Ising model on the square-kagome lattice, with J₁, J₂, J₃, J₄ and J₆

The infinite square-kagome lattice has sites (−1,−1), (1,−1), (−1,1), (1,1) of type A and (3,0), (0,3) of type B, repeated with periods (6,0) and (0,6), with metric R² = x² + y². Each site has a spin σ = ±1, and H = Σ J σᵢσⱼ, counting each pair once, with couplings labelled by symmetry class.

class | R² | example | pairs per site
1 | 4 | (−1,1) to (1,1), A–A | 2/3
2 | 5 | (1,1) to (3,0), A–B | 4/3
3 | 8 | (−1,−1) to (1,1), A–A | 1/3
4 | 16 | (1,1) to (5,1), A–A | 2/3
6 | 18 | (3,0) to (0,3), B–B | 2/3

Bound the ground-state energy per site, E₀, for (J₁, J₂, J₃, J₄, J₆) = (10, 9, 10, −1, 5), (20, 16, 16, −7, −11), (8, −8, 3, −2, −4), (3, 1, 1, −1, 1) and (−3, 2, 1, 3, −3).

With spatial averages C = ⟨σᵢσⱼ⟩, the energy per site is E = (2/3)J₁C₁ + (4/3)J₂C₂ + (1/3)J₃C₃ + (2/3)J₄C₄ + (2/3)J₆C₆. An inequality that holds in every state of a small cluster can be averaged over all the cluster's symmetry images. That makes it a linear constraint on these moments in any configuration, periodic or not. Below, a, b, c, … are the values on a cluster's sites, in order, and brackets give the classes of their pairs. Each step adds a constraint that the last optimum violates, and minimizes E again. The steps were picked from a wider search, with the final certificate known.

For (10, 9, 10, −1, 5), E = (20/3)C₁ + 12C₂ + (10/3)C₃ − (2/3)C₄ + (10/3)C₆. Term by term, E ≥ −26 at the moments (C₁, C₂, C₃, C₄, C₆) = (−1, −1, −1, 1, −1).
On the triangle a (1,−1), b (3,0), c (1,1) [ac in class 1; ab, bc in 2], ⟨(a+b+c)²⟩ = 3 + 2C₁ + 4C₂ ≥ 1, as the sum is odd, so L₁ = 1 + C₁ + 2C₂ ≥ 0. It was −2 at the last optimum; now linear programming gives E ≥ −14 at (−1, 0, −1, 1, −1).
On the right triangle a (1,−1), b (−1,1), c (1,1) [ac, bc in 1; ab in 3], (a+b+c)² ≥ 1 gives L₂ = 1 + 2C₁ + C₃ ≥ 0. It was −2; now E ≥ −40/3 at (0, −1/2, −1, 1, −1).
On (3,0), (1,1), (0,3) [ab, bc in 2; ac in 6], (a+b+c)² ≥ 1 gives L₃ = 1 + 2C₂ + C₆ ≥ 0. It was −1; now E ≥ −10 at (0, −1/2, −1, 1, 0).
The certificate is E + 10 = (8/3)L₁ + 2L₂ + (10/3)L₃ + (4/3)(1 + C₃) + (2/3)(1 − C₄), in which no term is negative. From above, a search of periodic cells suggests σ = −1 only where y ≡ 1 mod 4 (12-site cell). Per cell 4 of 8, 12 of 16, 4 of 4, 0 of 8 and 4 of 8 pairs are antiparallel, which matches the optimum, so E₀ = −10.
Relative to the ordering energy (a uniformly random configuration’s energy minus this one’s), 10, the gap went 160%, 40%, 33%, 0, and dropping one constraint reopens it to 27% (L₁), 40% (L₂) or 33% (L₃). For general couplings the multipliers are (2J₂ − 2J₆)/3 on L₁, (J₁ − J₂ + J₆)/3 on L₂, 2J₆/3 on L₃, (J₂ + J₃ − J₁ − J₆)/3 on (1 + C₃) and −2J₄/3 on (1 − C₄). Varying J₆ alone, the proof holds for 0 ≤ J₆ ≤ 9. Above 9 the structure is beaten by σ = −1 only at (−1,−1), (−3,0), (3,0), (1,1), (5,1), (1,5), with periods (6,6), (6,−6) (12-site cell), with moments (−1, 0, 1, 1, −1).

For (20, 16, 16, −7, −11), E = (40/3)C₁ + (64/3)C₂ + (16/3)C₃ − (14/3)C₄ − (22/3)C₆. With L₁ to L₃, E ≥ −28 at (0, −1/2, −1, 1, 1).
On a (1,−1), b (3,0), c (0,3), d (−1,1) [ab, cd in 2; da in 3; bc in 6], one of a ≠ b, b = c, c ≠ d, d ≠ a must fail. Their failure rates obey 2(1 + C₂)/2 + (1 − C₆)/2 + (1 + C₃)/2 ≥ 1, or L₄ = 2 + 2C₂ + C₃ − C₆ ≥ 0. It was −1; now E ≥ −76/3 at (−1/3, −1/3, −1/3, 1, 1).
On (−3,0), (1,1), (0,3) [bc in 2; ab in a further class 5, with R² = 17; ac in 6], (b+c−a)² ≥ 1 gives 1 + C₂ − C₆ − C₅ ≥ 0. On a (−1,−1), b (1,−1), c (3,0), d (−1,1), e (1,1) [ab, ad, be, de in 1; bc, ce in 2; ae, bd in 3; ac, cd in 5], ⟨(a+b+c+d+e)²⟩ = 5 + 8C₁ + 4C₂ + 4C₃ + 4C₅ ≥ 1, so 1 + 2C₁ + C₂ + C₃ + C₅ ≥ 0. Adding these two cancels C₅ and leaves L₅ = 2 + 2C₁ + 2C₂ + C₃ − C₆ ≥ 0. It was −2/3; now E ≥ −68/3 at (0, −1/2, 0, 1, 1).
The certificate is E + 68/3 = (16/3)L₁ + (4/3)L₄ + 4L₅ + (14/3)(1 − C₄) + 2(1 − C₆). Take σ = −1 only at (1,−1), (5,−1), (−1,1), (1,1), (5,1), (7,1), (−1,5), (1,5), (5,5), (7,5), (1,7), (5,7), with periods (12,0), (0,12) (24-site cell). Per cell 8 of 16, 24 of 32, 4 of 8, 0 of 16 and 0 of 16 pairs are antiparallel, which matches the optimum, so E₀ = −68/3.
Relative to the ordering energy, 68/3, the gap went 24%, 12%, 0, and dropping one constraint reopens it to 24% (L₁), 12% (L₄) or 12% (L₅). The simpler choice of σ = −1 only where y ≡ 1 mod 4 (12-site cell) has moments (0, −1/2, −1, 1, 0), so the certificate's nonzero term is 1 − C₆ = 1, and it lies 2·1 = 2 above the lower bound.

For (8, −8, 3, −2, −4), E = (16/3)C₁ − (32/3)C₂ + C₃ − (4/3)C₄ − (8/3)C₆. With L₁ to L₅, E ≥ −19 at (−1, 1, 1, 1, 1).
On the sites of L₁, (a−b+c)² ≥ 1 gives L₆ = 1 + C₁ − 2C₂ ≥ 0. It was −2; now E ≥ −31/3 at (0, 1/2, −1, 1, 1).
On the sites of L₄, one of a = b, b = c, c = d, d ≠ a must fail. Their failure rates obey 2(1 − C₂)/2 + (1 − C₆)/2 + (1 + C₃)/2 ≥ 1, or L₇ = 2 − 2C₂ + C₃ − C₆ ≥ 0. It was −1; now E ≥ −29/3 at (−1/3, 1/3, −1/3, 1, 1).
On (−3,0), (1,1), (0,3) [bc in 2; ab in 5; ac in 6], (a+b−c)² ≥ 1 gives 1 − C₂ − C₆ + C₅ ≥ 0. On a (−1,−1), b (1,−1), c (3,0), d (−1,1), e (1,1) [ab, ad, be, de in 1; bc, ce in 2; ae, bd in 3; ac, cd in 5], ⟨(a+b−c+d+e)²⟩ = 5 + 8C₁ − 4C₂ + 4C₃ − 4C₅ ≥ 1, so 1 + 2C₁ − C₂ + C₃ − C₅ ≥ 0. Adding these two cancels C₅ and leaves L₈ = 2 + 2C₁ − 2C₂ + C₃ − C₆ ≥ 0. It was −2/3; now E ≥ −28/3 at (0, 1/2, 0, 1, 1).
The certificate is E + 28/3 = (13/3)L₆ + (1/2)L₇ + (1/2)L₈ + (4/3)(1 − C₄) + (5/3)(1 − C₆). Take σ = +1 only at (1,1), (5,1), (1,5), (5,5), with periods (12,0), (0,12) (24-site cell). Per cell 8 of 16, 8 of 32, 4 of 8, 0 of 16 and 0 of 16 pairs are antiparallel, which matches the optimum, so E₀ = −28/3.
Relative to the ordering energy, 28/3, the gap went 104%, 11%, 3.6%, 0, and dropping one constraint reopens it to 46% (L₆), 11% (L₇) or 3.6% (L₈). As C₁ = −(1/2)L₇ + (1/2)L₈, any configuration within ε of E₀ has −ε ≤ C₁ ≤ ε.

For (3, 1, 1, −1, 1), E = 2C₁ + (4/3)C₂ + (1/3)C₃ − (2/3)C₄ + (2/3)C₆. With L₁ to L₈, E ≥ −3 at (−1, 0, 1, 1, −1).
The certificate is E + 3 = (2/3)L₁ + (1/3)L₂ + (2/3)(1 + C₁) + (2/3)(1 − C₄) + (2/3)(1 + C₆). Take σ = −1 only at (−1,−1), (−3,0), (3,0), (1,1), (5,1), (1,5), with periods (6,6), (6,−6) (12-site cell). Per cell 8 of 8, 8 of 16, 0 of 4, 0 of 8 and 8 of 8 pairs are antiparallel, which matches the optimum, so E₀ = −3.
Relative to the ordering energy, 3, dropping one constraint reopens the gap to 22% (L₂). Dropping just L₁ costs nothing. For general couplings the multipliers are 2J₂/3 on L₁, J₃/3 on L₂, (2J₁ − 2J₂ − 2J₃)/3 on (1 + C₁), −2J₄/3 on (1 − C₄) and 2J₆/3 on (1 + C₆). Varying J₄ alone, the proof holds for J₄ ≤ 0. Above 0 the structure is beaten by σ = −1 only where 2x + y ≡ 3 mod 6 (6-site cell), with moments (−1, 0, 1, −1, −1).

For (−3, 2, 1, 3, −3), E = −2C₁ + (8/3)C₂ + (1/3)C₃ + 2C₄ − 2C₆. With L₁ to L₈, E ≥ −25/3 at (1, −1, 1, −1, 1).
On (3,0), (1,1), (5,1) [ab, ac in 2; bc in 4], (a+b+c)² ≥ 1 gives L₉ = 1 + 2C₂ + C₄ ≥ 0. It was −2; now E ≥ −19/3 at (1, 0, −1, −1, 1).
On the sites of L₂, (a+b−c)² ≥ 1 gives L₁₀ = 1 − 2C₁ + C₃ ≥ 0. It was −2; now E ≥ −17/3 at (1, 0, 1, −1, 1).
The certificate is E + 17/3 = (4/3)L₉ + (1/3)L₁₀ + (4/3)(1 − C₁) + (2/3)(1 + C₄) + 2(1 − C₆). Take σ = −1 only where x + y ≡ 0, 2, 10 mod 12 (12-site cell). Per cell 0 of 8, 8 of 16, 0 of 4, 8 of 8 and 0 of 8 pairs are antiparallel, which matches the optimum, so E₀ = −17/3.
Relative to the ordering energy, 17/3, the gap went 47%, 12%, 0, and dropping one constraint reopens it to 47% (L₉) or 12% (L₁₀). The simpler choice of σ = −1 on type A and σ = +1 on type B has moments (1, −1, 1, 1, 1), so the certificate's nonzero term is 1 + C₄ = 2, and it lies (2/3)·2 = 4/3 above the lower bound.

The searches whose results were kept took 0.5 s.